Lowest level of a nonomino with hard, free and attractive walls

· A · ·
B C D ·
E F G H
I · · ·

In the union of these 9 unit squares, a particle has the energy ∫|∇ψ|² + ∮αψ², so that ∂ψ/∂n + αψ = 0 on the boundary. Here α = −1 along the right of I and the right of D; α = 0 (free, or Neumann) along the bottom of FGH, the top of D and the top of H; and α = ∞ (hard, ψ = 0) on every other wall. Bound the lowest eigenvalue λ, in the continuum, and decide its sign. How does λ respond to a change of one wall?

Bounds are rounded outwards (lower ones down, upper ones up). Gaps come from the printed numbers.

Along a straight run of squares, the energy per unit probability is at least the lowest level of an interval with the same length and end coefficients.

direction | runs | length | α at the ends | level ≥
along x | A | 1 | ∞, ∞ | 9.869
along x | BCD | 3 | −1, ∞ | −0.990
along x | EFGH | 4 | ∞, ∞ | 0.616
along x | I | 1 | −1, ∞ | 0
along y | ACF | 3 | 0, ∞ | 0.274
along y | BEI | 3 | ∞, ∞ | 1.096
along y | DG | 2 | 0, 0 | 0
along y | H | 1 | 0, 0 | 0

No square's two runs are cheaper than D's, so slicing gives λ ≥ −0.99.

From above, try a piecewise bilinear ψ with these corner values:

 ·  0  0  ·  ·
 0  0  0 17  ·
 0  2  6  8  0
 0  3  6  5  0
 0  0  ·  ·  ·

Summed over A to I, ∫|∇ψ|² = (0 + 16 + 136 + 780 + 40 + 76 + 24 + 276 + 36)/6 = 692/3 and ∫ψ² = (0 + 16 + 208 + 2496 + 76 + 688 + 1416 + 516 + 36)/36 = 1363/9. The integral of ψ² is 166 where α = −1. So λ ≤ 582/1363 ≤ 0.4270.

Hersch's method gives each shared edge its own number p, and adds p∫ψ² over that edge to the energy on one side and −p∫ψ² on the other, which changes nothing in total. Each square then separates into intervals with these Robin coefficients at their ends (α at walls), and λ is at least the lowest square's level. The table gives each interval's two coefficients and its ground state, with rounded constants and coordinates measured within the square, and adds up the exact levels, each rounded down.

square | x ends: ground state | y ends: ground state | level ≥
A | (∞, ∞): sin(πx) | (−3.1, ∞): sinh(3.09(1−y)) | 9.869 − 9.531 = 0.338
B | (∞, −1.5): sinh(1.29x) | (−0.4, ∞): sin(1.26(1−y)) | −1.659 + 1.598 = −0.061
C | (1.5, −1.3): sinh(1.28x + 1.3) | (0.1, 3.1): sin(1.26(1−y) + 0.39) | −1.651 + 1.595 = −0.056
D | (1.3, −1): sinh(0.956x + 0.94) | (1, 0): cos(0.860(1−y)) | −0.914 + 0.740 = −0.174
E | (∞, −1.4): sinh(1.14x) | (1, 0.4): cos(1.09y − 0.74) | −1.301 + 1.193 = −0.108
F | (1.4, −0.6): sinh(0.178x + 0.13) | (0, −0.1): cosh(0.322y) | −0.032 − 0.104 = −0.136
G | (0.6, 1): cos(1.18x − 0.47) | (0, −1): cosh(1.20y) | 1.383 − 1.440 = −0.057
H | (−1, ∞): (1−x) | (0, 0): 1 | 0
I | (∞, −1): x | (∞, −1): y | 0

Hence λ ≥ −0.174, set by D. Subdividing tightens this. Each row below uses the optimal p on its grid for the lower bound, and Rayleigh–Ritz with piecewise biquadratic functions for the upper one. The best trial state's kinetic energy is 1.53. Graded parts grow as 1:3:5:… from both ends.

parts per side | numbers p | functions | lower | upper | gap/kinetic energy | time
1 | 10 | 33 | −0.136 | 0.196 | 22% | 7 ms
2 equal | 56 | 139 | −0.051 | 0.148 | 13% | 20 ms
4 graded | 256 | 567 | 0.021 | 0.105 | 5.5% | 30 ms
8 graded | 1088 | 2287 | 0.0563 | 0.0904 | 2.2% | 0.1 s
16 graded | 4480 | 9183 | 0.0713 | 0.0851 | 0.90% | 0.5 s

The attraction is too weak to pull λ below zero, which row 3 above is the first to prove.

With a single wall changed, the same two methods give these enclosures of λ, for seven of the twelve walls.

wall | α | lower | upper
right of D | −1 → 0 | 0.809 | 0.824
right of I | −1 → 0 | 0.0700 | 0.0902
top of D | 0 → ∞ | 0.9752 | 0.9766
top of H | 0 → ∞ | 0.393 | 0.468
bottom of FGH | 0 → ∞ | 0.370 | 0.397
top of B | ∞ → 0 | 0.0591 | 0.0802
left of BEI | ∞ → 0 | 0.0361 | 0.0552